Two-dimensional LiHe⁴⁺ at a bond length of 0.8: a lower bound from the local energy, built term by term

An electron moves in the xz plane around two fixed nuclei on the z axis: A, of charge 3, at z = −0.4, and B, of charge 2, at z = 0.4. Its distances are a from A and b from B. E is the ground-state energy. In atomic units, without the constant Coulomb energy between A and B,
  H = −∇²/2 + V, with V = −3/a − 2/b.
A large variational calculation gives E ≈ −20.5759 (computed), and the continuum starts at 0. The task is to prove a lower bound without a basis set.

Use the elliptic coordinates λ = 5(a + b)/4 and μ = 5(a − b)/4, and let p = λ² − μ², so that λ ≥ 1, −1 ≤ μ ≤ 1 and V = 5μ/(2p) − 25λ/(2p). The lowest state is unique and has no nodes, so it is a function of λ and μ. With Δ = ∇²,
  |∇λ|² = 25(λ² − 1)/(4p), |∇μ|² = 25(1 − μ²)/(4p), ∇λ·∇μ = 0, Δλ = 25λ/(4p), Δμ = −25μ/(4p).

The local energy of φ = exp(−S) is
  W = Hφ/φ = V + ΔS/2 − |∇S|²/2.
For any state ψ of this form, integration by parts gives ⟨ψ|H − W|ψ⟩ = ∫|∇ψ − ψ∇φ/φ|²/2 ≥ 0, so E ≥ inf W (Barta's inequality). Here S must be finite inside the region. It may have cusps, but no kink across a line, which would add a delta function to W. W is concave in the coefficients of S, so optimizing them is a convex problem with one constraint for each configuration, and only a few constraints are active. Adding a multiple of f to S changes W at the rate Δf/2 − ∇S·∇f. It can raise the best bound by at most its coefficient times the sum of these rates, weighted by the active constraints' Lagrange multipliers. Limits are for ε → 0⁺. Where W diverges, the constraint is that its leading coefficient is not negative, and the rates are those of that coefficient. The rates use the printed coefficients. Multipliers and optimized values are only computed. The multipliers add up to 1, apart from those where W diverges, and negligible ones are left out. “Proved” means that W ≥ the bound, with its denominators cleared, was verified rigorously for all configurations by Bernstein subdivision. Proved bounds are rounded down, and the gaps and their percentages come from the bounds and E as printed.

Start with S = αλ + βμ, for which
  W = −25α²(λ² − 1)/(8p) − 25β²(1 − μ²)/(8p) + 25(α − 4)λ/(8p) + 5(4 − 5β)μ/(8p).
With β = 0.8 and α = 4, E ≥ −50 is proved, which leaves a gap of 29 to the computed E.
At the optimum, the active constraints are:
  (1) λ = 1.5, μ = 1 (on the axis, 0.20 from B): W = −25α²/8 + 15α/4 − 5β/2 − 13, multiplier 1
  (2) λ = 1, μ = ε − 1 (at A): εW → 25α/16 + 25β/16 − 15/2, multiplier 7.6
  (3) λ = 1 + ε, μ = 1 (at B): εW → 25α/16 − 25β/16 − 5, multiplier 6
Constraint (1) lies on μ = 1, where
  W = −25α²/8 + 5(4 − 5β)/(8(λ² − 1)) + 25(α − 4)λ/(8(λ² − 1)).

Each new term comes from a scan of simple ones, with constants sized from the variational wave function. Every candidate in turn is added, with all the coefficients roughly optimized, and one is picked by how much of the gap it closes, with a penalty for a long Δf. The other candidates shown are sampled afterwards, favouring those that gain, but leaving out any that beat it or nearly tie. Pairs of the candidates shown are tried too, though some may be skipped. A pair is kept only if it looks clearly better than those tried that include the term picked and have no tiny coefficient. The search also tries dropping a term that it added earlier, or changing any constant in it. These tries are reported only when they are adopted.

Round 1. About 50 candidates are tried for a term γf, including these:
  f = ln(3 − μ), Δf = (25μ/(3 − μ) − 25(1 − μ²)/(3 − μ)²)/(4p).
  f = 1/λ², Δf = 25(2/λ² − 3/λ⁴)/(2p).
  f = 1/(1.5 + μ), Δf = (25μ/(1.5 + μ)² + 50(1 − μ²)/(1.5 + μ)³)/(4p).
  f = μ⁴/λ², Δf = 75(2μ²/λ² − μ⁴/λ⁴ − 2μ⁴/λ²)/(2p).
  f = 1/(3 − μ), Δf = (50(1 − μ²)/(3 − μ)³ − 25μ/(3 − μ)²)/(4p).
  f = μ⁴, Δf = 25(3μ² − 4μ⁴)/p.
  f = μ⁶, Δf = 75(5μ⁴ − 6μ⁶)/(2p).
With all the coefficients optimized again:
  f | rates at (1), (2), (3) | weighted sum | best γ | bound
  ln(3 − μ) | 1.3, −0.39, 0.78 | 3.0 | 12 | −21.6
  1/λ² | 16, −3.1, −3.1 | −26 | no gain (meaning under about 1% of what is left to gain)
  1/(1.5 + μ) | 0.4, −6.3, 0.25 | −46 | −0.65 | −31.4
  μ⁴/λ² | 12, −9.4, −9.4 | −120 | −0.46 | −29.2
  1/(3 − μ) | −0.63, 0.098, −0.39 | −2.2 | −17 | −21.3
  μ⁴ | −10, −6.3, −6.3 | −96 | −0.35 | −25.8
  μ⁶ | −15, −9.4, −9.4 | −140 | −0.23 | −28.1
Keep 1/(3 − μ), so that S = αλ + βμ + γ/(3 − μ).
With γ = −16.6, β = 3.39 and α = 2.48, E ≥ −21.32 is proved, which leaves a gap of 0.74.
At the optimum, the active constraints are:
  (1) λ = 1.106, μ = −0.9 (0.082 from A): multiplier 0.97
  (2) λ = 1.1, μ = 0.97 (0.052 from B): multiplier 0.03

Round 2. About 45 candidates are tried for a term δf, including these:
  f = ln(3 + λ² − μ²), Δf = (100(λ² − μ² − λ⁴ + μ⁴)/(3 + λ² − μ²)² − 100(1 − λ² − μ²)/(3 + λ² − μ²))/(4p).
  f = μ²/(0.5 + μ²), Δf = (50(1 − 2μ²)/(0.5 + μ²) + 50(6μ⁴ − 5μ²)/(0.5 + μ²)² + 200(μ⁴ − μ⁶)/(0.5 + μ²)³)/(4p).
  f = μ², Δf = 25(1 − 2μ²)/(2p).
  f = ln(1 + λ² − μ²), Δf = (100(λ² − μ² − λ⁴ + μ⁴)/(1 + λ² − μ²)² − 100(1 − λ² − μ²)/(1 + λ² − μ²))/(4p).
With all the coefficients optimized again:
  f | rates at (1), (2) | weighted sum | best δ | bound
  ln(3 + λ² − μ²) | −0.86, 6.3 | −0.65 | −0.23 | −21.16
  μ²/(0.5 + μ²) | −1.3, −5.4 | −1.4 | −0.29 | −20.87
  μ² | 2.5, −19 | 1.9 | 0.37 | −20.81
  ln(1 + λ² − μ²) | −5.9, 11 | −5.4 | −0.041 | −21.12
Keep μ², so that S = αλ + βμ + γ/(3 − μ) + δμ².
With δ = 0.37, γ = −28.3, β = 4.876 and α = 2.44, E ≥ −20.82 is proved, which leaves a gap of 0.24.
At the optimum, the active constraints are:
  (1) λ = 1.107, μ = −0.78 (0.13 from A): multiplier 0.63
  (2) λ = 1.107, μ = −1 (on the axis, 0.043 from A): multiplier 0.26
  (3) λ = 1.111, μ = 0.86 (0.10 from B): multiplier 0.11
Constraint (2) lies on μ = −1, where
  W = −25α²/8 + 5(80β + 5γ − 160δ − 64)/(128(λ² − 1)) + 25(α − 4)λ/(8(λ² − 1)).

Round 3. About 40 candidates are tried for a term ηf, including these:
  f = ln(3 + λ), Δf = (25λ/(3 + λ) − 25(λ² − 1)/(3 + λ)²)/(4p).
  f = ln(0.5 + λ + μ), Δf = 25/(2(1 + 2λ + 2μ)²(λ + μ)).
  f = 1/λ².
  f = ln(1.1 − μ²), Δf = (50(2μ² − 1)/(1.1 − μ²) + 100(μ⁴ − μ²)/(1.1 − μ²)²)/(4p).
  f = μ⁴.
  f = ln(1 + λ), Δf = (25λ/(1 + λ) − 25(λ² − 1)/(1 + λ)²)/(4p).
With all the coefficients optimized again:
  f | rates at (1), (2), (3) | weighted sum | best η | bound
  ln(3 + λ) | −0.059, −0.16, −0.14 | −0.094 | −0.55 | −20.759
  ln(0.5 + λ + μ) | −11, 15, −1.9 | −3.2 | −0.0073 | −20.800
  1/λ² | 4.5, 12, 6.1 | 6.6 | 0.013 | −20.738
  ln(1.1 − μ²) | −45, 280, −31 | 41 | 0.00015 | −20.810
  μ⁴ | 24, −55, 6.4 | 1.5 | no gain
  ln(1 + λ) | −0.24, −0.66, −0.43 | −0.37 | −0.27 | −20.712
Keep ln(1 + λ), so that S = αλ + βμ + γ/(3 − μ) + δμ² + η ln(1 + λ).
With η = −0.267, δ = 0.37, γ = −28.2, β = 4.864 and α = 2.5724, E ≥ −20.717 is proved, which leaves a gap of 0.14.
At the optimum, the active constraints are:
  (1) λ = 1.248, μ = −0.78 (0.19 from A): multiplier 0.55
  (2) λ = 1.363, μ = −0.78 (0.23 from A): multiplier 0.32
  (3) λ = 1, μ = −0.78 (between A and B, 0.088 from A): multiplier 0.07
  (4) λ = 1, μ = 0.86 (between A and B, 0.056 from B): multiplier 0.06
  (5) λ = 1, μ = ε − 1 (at A): εW → 25α/16 + 25β/16 + 25γ/256 − 25δ/8 + 25η/32 − 15/2, multiplier 2.4
Constraint (3) lies on λ = 1, where
  W = 25δ/4 + 25(2α + η − 8)/(16(1 − μ²)) + 5(4 − 5β)μ/(8(1 − μ²)) − 25δμ²/(4(1 − μ²)) − 25γμ/(8(1 − μ²)(3 − μ)²) + 25γ/(4(3 − μ)³) − 25(β + 2δμ + γ/(3 − μ)²)²/8.

Round 4. About 35 candidates are tried for a term ζf, including these:
  f = ln(0.2 + μ²), Δf = (50(1 − 2μ²)/(0.2 + μ²) + 100(μ⁴ − μ²)/(0.2 + μ²)²)/(4p).
  f = 1/(1.5 − μ), Δf = (50(1 − μ²)/(1.5 − μ)³ − 25μ/(1.5 − μ)²)/(4p).
  f = μ²/(0.5 + μ²).
  f = μ²/(3 + λ), Δf = (50(1 − 2μ²)/(3 + λ) − 25λμ²/(3 + λ)² + 50μ²(λ² − 1)/(3 + λ)³)/(4p).
  f = ln(2 + λ − μ), Δf = 25/(2(2 + λ − μ)²(λ − μ)).
With all the coefficients optimized again:
  f | rates at (1), (2), (3), (4), (5) | weighted sum | best ζ | bound
  ln(0.2 + μ²) | 4.9, 3.8, 12, −15, −2.6 | −2.4 | −0.084 | −20.647
  1/(1.5 − μ) | −0.44, −0.33, −1.1, 8.7, 0.25 | 0.70 | 0.12 | −20.691
  μ²/(0.5 + μ²) | 0.90, 0.69, 2.2, −6.3, −0.69 | −1.2 | −0.13 | −20.640
  μ²/(3 + λ) | 2.05, 1.63, 4.47, −1.66, −0.879 | −0.25 | no gain
  ln(2 + λ − μ) | −0.565, −1.28, 4.07, 7.83, 0 | 0.034 | no gain
Keep μ²/(0.5 + μ²), so that S = αλ + βμ + γ/(3 − μ) + δμ² + η ln(1 + λ) + ζμ²/(0.5 + μ²).
With ζ = −0.13, η = −0.268, δ = 0.223, γ = −21.8, β = 4.1171 and α = 2.5677, E ≥ −20.643 is proved, which leaves a gap of 0.067.

So far, S = 2.5677λ + 4.1171μ − 21.8/(3 − μ) + 0.223μ² − 0.268 ln(1 + λ) − 0.13μ²/(0.5 + μ²)
gives E ≥ −20.643. The gap is 0.23% of the first one, and 0.33% of the binding energy. Optimized, all the terms give −20.640, and leaving out one that was added earlier would give:
  without 1/(3 − μ): −21.29
  without μ²: −20.772
  without ln(1 + λ): −20.743

The search went further. Those steps are left out, as each gained little or was not proved, but they did lead to a better bound. The best one proved is E ≥ −20.633, which leaves a gap of 0.057, and comes from
  S = 2.5679λ + 4.6312μ − 26.02/(3 − μ) + 0.36μ² − 0.27 ln(1 + λ) − 0.095μ²/(0.5 + μ²) − 0.01μ⁴.